A one-dimensional complex A₂B₂C with contact forces

The real line holds two bosons A of mass 3 and charge −1, two bosons B of mass 1 and charge 1 and one particle C of mass 3 and charge 1. H = Σpᵢ²/2mᵢ + Σgᵢⱼδ(xᵢ − xⱼ) over ten pairs (ħ = 1), with the charges' products g(AA) = 1, g(AB) = −1, g(AC) = −1, g(BB) = 1 and g(BC) = 1. Is A₂B₂C stable, and where is the bottom E of its spectrum?

Decimal bounds are rounded outwards (lower ones down, upper ones up). Percentages come from the printed bounds.

A pair of reduced mass μ has the cusp exp(−κ|x|), with κ = −μg: κ(AA) = −1 × 3/2 = −3/2, κ(AB) = 1 × 3/4 = 3/4, κ(AC) = 1 × 3/2 = 3/2, κ(BB) = −1 × 1/2 = −1/2 and κ(BC) = −1 × 3/4 = −3/4. So AB is bound at −½ × 3/4 × 1 = −3/8 and AC is bound at −½ × 3/2 × 1 = −3/4.

Hall–Post: the internal kinetic energy is the sum of the pairs' relative ones with weights (mᵢ + mⱼ)/11, and each weight divides that pair's energy. Dropping the AA, BB and BC repulsion leaves E ≥ −4 × (3/8)/(4/11) − 2 × (3/4)/(6/11) = −55/8 = −6.8750.

Barta: E is at least the least Hψ/ψ of any positive ψ. The product ψ of the ten cusps cancels every δ, and decays in each gap at the rate a = Σκ of the pairs spanning it. With vᵢ = −∂ᵢ ln ψ/mᵢ, the 16 orderings up to reflection have
ordering | a | v | Hψ/ψ = −Σ½mv²
AABBC | 3/2, 6, 13/4, 3/2 | −1/2, −3/2, 11/4, 7/4, 1/2 | −151/16
AABCB | 3/2, 6, 13/4, 1/4 | −1/2, −3/2, 11/4, 1, 1/4 | −145/16
AACBB | 3/2, 6, 3/2, 1/4 | −1/2, −3/2, 3/2, 5/4, 1/4 | −127/16
ABABC | 3/2, 1/4, 13/4, 3/2 | −1/2, 5/4, −1, 7/4, 1/2 | −73/16
ABACB | 3/2, 1/4, 13/4, 1/4 | −1/2, 5/4, −1, 1, 1/4 | −67/16
ABBAC | 3/2, 1/4, 0, 3/2 | −1/2, 5/4, 1/4, −1/2, 1/2 | −31/16
ABBCA | 3/2, 1/4, 0, 3/2 | −1/2, 5/4, 1/4, −1/2, 1/2 | −31/16
ABCAB | 3/2, 1/4, 1/4, 1/4 | −1/2, 5/4, 0, 0, 1/4 | −19/16
ABCBA | 3/2, 1/4, 1/4, 3/2 | −1/2, 5/4, 0, −5/4, 1/2 | −37/16
ACABB | 3/2, 0, 3/2, 1/4 | −1/2, 1/2, −1/2, 5/4, 1/4 | −31/16
ACBAB | 3/2, 0, 1/4, 1/4 | −1/2, 1/2, −1/4, 0, 1/4 | −13/16
BAABC | 1/4, 1/4, 13/4, 3/2 | −1/4, 0, −1, 7/4, 1/2 | −55/16
BAACB | 1/4, 1/4, 13/4, 1/4 | −1/4, 0, −1, 1, 1/4 | −49/16
BABAC | 1/4, 1/4, 0, 3/2 | −1/4, 0, 1/4, −1/2, 1/2 | −13/16
BACAB | 1/4, 1/4, 1/4, 1/4 | −1/4, 0, 0, 0, 1/4 | −1/16
BBAAC | 1/4, 3/2, 0, 3/2 | −1/4, −5/4, 1/2, −1/2, 1/2 | −31/16
The least value, in AABBC, proves E ≥ −151/16 = −9.4375. The rate between AC and AB₂ is 0, so ψ is not normalizable and is no trial state.

The v need not be a gradient. Squaring ∂ᵢ + mᵢvᵢ proves E ≥ −max Σ½mv² whenever the separation speeds of two neighbours, before and after their exchange, add up to at least −2g: −2 for AA, 2 for AB, 2 for AC, −2 for BB and −2 for BC. The optimum rounds to this, with v reversed and negated in mirror images.
ordering | v | Σ½mv²
AABBC | 0, −0.69, 1.54, 0.54, 0 | 2.04575
AABCB | 0, −0.66, 1.66, 0.1, 0 | 2.0462
AACBB | 0, −0.87, 0.76, 0.32, 0 | 2.05295
ABABC | −0.73, 0.19, −0.04, 1.54, 0.18 | 2.0542
ABACB | −0.76, 0.11, −0.21, 0.86, 0.22 | 2.0722
ABBAC | −0.77, 0.54, −0.46, −0.04, 0.78 | 2.05595
ABBCA | −0.45, 1.17, 0.17, −0.59, 0.59 | 2.04695
ABCAB | −0.66, 0.83, −0.41, 0.52, 0.87 | 2.03405
ABCBA | −0.41, 1.24, 0, −1.24, 0.41 | 2.0419
ACABB | −0.82, −0.05, 0.32, 1.3, 0.3 | 2.05595
ACBAB | −0.85, 0.24, −0.52, 0.5, 0.88 | 2.06755
BAABC | −0.81, 0.27, −0.58, 1.48, 0.09 | 2.04935
BAACB | −0.86, 0.27, −0.73, 0.71, 0.1 | 2.03965
BABAC | −1.13, −0.44, 0.01, −0.05, 0.86 | 2.04205
BACAB | −1.07, −0.56, 0, 0.56, 1.07 | 2.0857
BBAAC | −0.15, −1.15, 0.4, −0.6, 0.63 | 2.04785
In BAACB, for instance, BA has 1.13 + 0.87 = 2 with ABACB, AA has 2 × (−1) = −2, AC has 1.44 + 0.56 = 2 with BACAB and CB has −0.61 − 1.39 = −2 with BAABC. Hence E ≥ −2.0857.

For an upper bound, let the rate in a gap depend freely on the two groups that it separates: a = 2 for A–AB₂C, 0.63 for B–A₂BC, 1.8 for C–A₂B₂, 4.9 for A₂–B₂C, 1.3 for AB–ABC, 1.1 for AC–AB₂, 1.7 for B₂–A₂C and 3.1 for BC–A₂B.
ordering | probability, rounded to sum to 1 | v | Σ½mv² | contacts Σga
AABBC | 0.0037 | −2/3, −29/30, 1.8, 1.3, 0.6 | 5.073 | 2 − 4.9 + 3.1 + 1.8 = 2
AABCB | 0.0104 | −2/3, −29/30, 1.8, 247/300, 0.63 | 4.904 | 2 − 4.9 + 3.1 + 0.63 = 0.83
AACBB | 0.0190 | −2/3, −29/30, 16/15, 1.07, 0.63 | 4.546 | 2 − 4.9 + 1.7 + 0.63 = −0.57
ABABC | 0.0138 | −2/3, 0.7, −0.6, 1.3, 0.6 | 2.837 | −2 − 1.3 − 3.1 + 1.8 = −4.6
ABACB | 0.0394 | −2/3, 0.7, −0.6, 247/300, 0.63 | 2.667 | −2 − 1.3 − 3.1 + 0.63 = −5.77
ABBAC | 0.0388 | −2/3, 0.7, 0.2, −7/30, 0.6 | 1.553 | −2 + 1.3 − 1.1 − 1.8 = −3.6
ABBCA | 0.0350 | −2/3, 0.7, 0.2, −0.3, 2/3 | 1.733 | −2 + 1.3 + 1.1 − 2 = −1.6
ABCAB | 0.0939 | −2/3, 0.7, 0, 67/300, 0.63 | 1.185 | −2 + 1.3 − 1.3 − 0.63 = −2.63
ABCBA | 0.0148 | −2/3, 0.7, 0, −0.7, 2/3 | 1.823 | −2 + 1.3 + 1.3 − 2 = −1.4
ACABB | 0.0849 | −2/3, 0.3, −0.2, 1.07, 0.63 | 1.633 | −2 − 1.1 − 1.7 + 0.63 = −4.17
ACBAB | 0.1110 | −2/3, 0.3, −0.2, 67/300, 0.63 | 1.095 | −2 + 1.1 − 1.3 − 0.63 = −2.83
BAABC | 0.0437 | −0.63, −67/300, −0.6, 1.3, 0.6 | 2.198 | −0.63 + 1.3 − 3.1 + 1.8 = −0.63
BAACB | 0.1250 | −0.63, −67/300, −0.6, 247/300, 0.63 | 2.029 | −0.63 + 1.3 − 3.1 + 0.63 = −1.8
BABAC | 0.1233 | −0.63, −67/300, 0.2, −7/30, 0.6 | 0.9149 | −0.63 − 1.3 − 1.1 − 1.8 = −4.83
BACAB | 0.1490 | −0.63, −67/300, 0, 67/300, 0.63 | 0.5465 | −0.63 − 1.3 − 1.3 − 0.63 = −3.86
BBAAC | 0.0943 | −0.63, −1.07, 0.2, −7/30, 0.6 | 1.453 | 0.63 − 1.7 + 1.1 − 1.8 = −1.77
The unrounded entries give E ≤ −1.5064, and sums of 3, 8 and 24 such functions, with identical particles told apart and then symmetrized, give −1.5418, −1.5849 and −1.6236 (4.3 s).

Against E ≤ −1.6236, relative gaps are 323% for Hall–Post, 481% for Barta and 26% for the unrounded v, whose bound is −2.0514 (50 ms). Dropping the AA repulsion lowers that to −2.504. Dropping the BB repulsion lowers that to −2.316. Dropping the BC repulsion lowers that to −2.822.

The same bound on the fragments gives thresholds of at least −1.7889 for B + A₂BC, at least −1.3334 for B₂ + A₂C, at least −1.3270 for AC + AB₂, at least −1.3074 for C + A₂B₂, at least −1.2985 for AB + ABC, at least −1.0455 for A + AB₂C, at least −0.8188 for BC + A₂B and 0 for A₂ + B₂C. The upper bound is not below the value for B + A₂BC, so stability is left open.